Pairing of 4 active electrons in levels of a periodic 4×6 tight-binding lattice: quasi-spin bounds

The model keeps six levels at ε = 0, 1, 2, 3, 4, 5 (in model units), with room for Ω = 1, 2, 2, 6, 2, 6 time-reversed pairs. All 4 electrons are paired (seniority 0). With p_j pairs in level j, and S₊ = Σ S_j₊ creating a pair in any state,
H = 2 p₂ + 4 p₃ + 6 p₄ + 8 p₅ + 10 p₆ − G S₊S₋, G = 1.5.
Bound the lowest energy E in this sector.

Bounds are rounded outwards (lower ones down, upper ones up), and the terms that go into them to the safe side. Gaps come from the printed numbers, unless stated otherwise.

The levels are quasi-spins 1/2, 1, 1, 3, 1, 3, with S_j₊S_j₋ = p_j(Ω_j − p_j + 1). The Fermi sea p = (1, 1, 0, 0, 0, 0) gives E ≤ 2 − 1.5·(1·1 + 1·2) = −2.5. The total quasi-spin is ≤ 19/2, so its Casimir gives S₊S₋ ≤ 2·18 = 36 and E ≥ 2 − 1.5·36 = −52. The state φ that attains 36 fills each level to 2/19, and has energy (2/19)·124 − 54 ≤ −40.9.

Cooper pairs as bosons. Since p_j ≥ S_j₊S_j₋/Ω_j, Cauchy–Schwarz shows that each pair has at least the energy z, for any z < 0 with G Σ Ω_j/(2ε_j − z) ≤ 1. At z = −22.32 that sum is 1.5·(1/22.32 + 2/24.32 + 2/26.32 + 6/28.32 + 2/30.32 + 6/32.32) < 1, so E ≥ 2·(−22.32) ≥ −44.64.

Two-level pieces. Write H as a sum of five pieces, each with one step of the spectrum and a share of G, so that E is at least the sum of their minima. With q pairs above level k, a piece is tridiagonal in q, for two quasi-spins that Perron–Frobenius makes maximal.
k | piece | quasi-spins | q | lowest ≥
1 | 2 q − 0.225 S₊S₋ | 1/2, 9 | 1 to 2 | −4.444
2 | 2 q − 0.315 S₊S₋ | 3/2, 8 | 0 to 2 | −8.178
3 | 2 q − 0.345 S₊S₋ | 5/2, 7 | 0 to 2 | −9.725
4 | 2 q − 0.33 S₊S₋ | 11/2, 4 | 0 to 2 | −10.473
5 | 2 q − 0.285 S₊S₋ | 13/2, 3 | 0 to 2 | −9.261
Piece 1 has diagonal (−2.275, −3.65) and off-diagonal −0.225·(√34). Shifted by 4.444, its pivots are 2.17, 0.00043 > 0.
Piece 2 has diagonal (−1.26, −3.985, −5.45) and off-diagonal −0.315·(8, √90). Shifted by 8.178, its pivots are 6.92, 3.28, 0.0012 > 0.
Piece 3 has diagonal (−2.76, −4.555, −4.97) and off-diagonal −0.345·(√112, √130). Shifted by 9.725, its pivots are 6.97, 3.26, 0.0028 > 0.
Summing all five, E ≥ −42.081.

Schur complement. The state φ draws 2 of 19 places without replacement, so its energy variance is (2·17/18)·[984/19 − (124/19)²] ≤ 17.372. Orthogonal to φ the quasi-spin is ≤ 17/2, so S₊S₋ ≤ 1·17 and H ≥ 2 − 1.5·17 = −23.5. With φ's energy rounded down, the lower root of (−40.948 − E)(−23.5 − E) = 17.372 gives E ≥ −41.893.

Barta. No off-diagonal element of H is positive, so E is at least the least local energy Hψ/ψ of any ψ > 0. With the amplitude Π x_j^p_j on each placement of the 2 pairs, Hψ/ψ = Σ 2ε_j p_j − G[2 + (Σ p_j/x_j)(Σ (Ω_j − p_j) x_j)]. For x = 1, 0.91819, 0.84839, 0.78846, 0.73644, 0.69086, the five lowest of the 20 fillings p and the highest are
(0, 0, 2, 0, 0, 0): 8 − 1.5·(2 + 2.357407·13.18518) ≥ −41.6243
(0, 0, 0, 2, 0, 0): 12 − 1.5·(2 + 2.536591·13.30504) ≥ −41.6242
(0, 0, 0, 0, 2, 0): 16 − 1.5·(2 + 2.715768·13.40908) ≥ −41.6240
(1, 1, 0, 0, 0, 0): 2 − 1.5·(2 + 2.0891·12.96377) ≥ −41.6240
(0, 2, 0, 0, 0, 0): 4 − 1.5·(2 + 2.1781985·13.04558) ≥ −41.6238
(1, 0, 0, 0, 0, 1): 10 − 1.5·(2 + 2.447472·13.1911) ≥ −41.4273
So E ≥ −41.6243.

The projected BCS state (S₁₊ + 0.92 S₂₊ + 0.85 S₃₊ + 0.79 S₄₊ + 0.74 S₅₊ + 0.69 S₆₊)²|0⟩/2! has a squared norm of about 66.1, the t² coefficient of (1 + t) (1 + 0.8464 t)² (1 + 0.7225 t)² (1 + 0.6241 t)⁶ (1 + 0.5476 t)² (1 + 0.4761 t)⁶. It has ⟨p⟩ ≈ 0.164, 0.281, 0.243, 0.635, 0.187, 0.491 and, from unrounded values, Σ 2ε_j⟨p_j⟩ ≤ 11.74275 and ⟨S₊S₋⟩ ≥ 35.550683, so E ≤ 11.74275 − 1.5·35.550683 ≤ −41.5832. Barta's least and greatest local energies Hψ/ψ for a converged ψ > 0 (20 components, 20 ms) give −41.5835 ≤ E ≤ −41.5834, with ⟨p⟩ ≈ 0.163, 0.281, 0.243, 0.635, 0.186, 0.493. That upper bound is a gain of 39.0834 on the sea, of which this projected state misses 0.00051%.

The column G = 1.5 gives the gap from each lower bound above to −41.5834, as a share of that gain. The other two use their own gains, and retuned, unrounded bounds.
method | G = 0.375 | G = 1.5 | G = 6 | time
Casimir | 196% | 27% | 5.8% | <1 ms
bosons | 27% | 7.8% | 3.3% | 0.2 s
two-level pieces | 38% | 1.3% | 0.061% | 0.1 s
Schur | 89% | 0.79% | 0.0077% | <1 ms
Barta | 6.2% | 0.10% | 0.0048% | 20 ms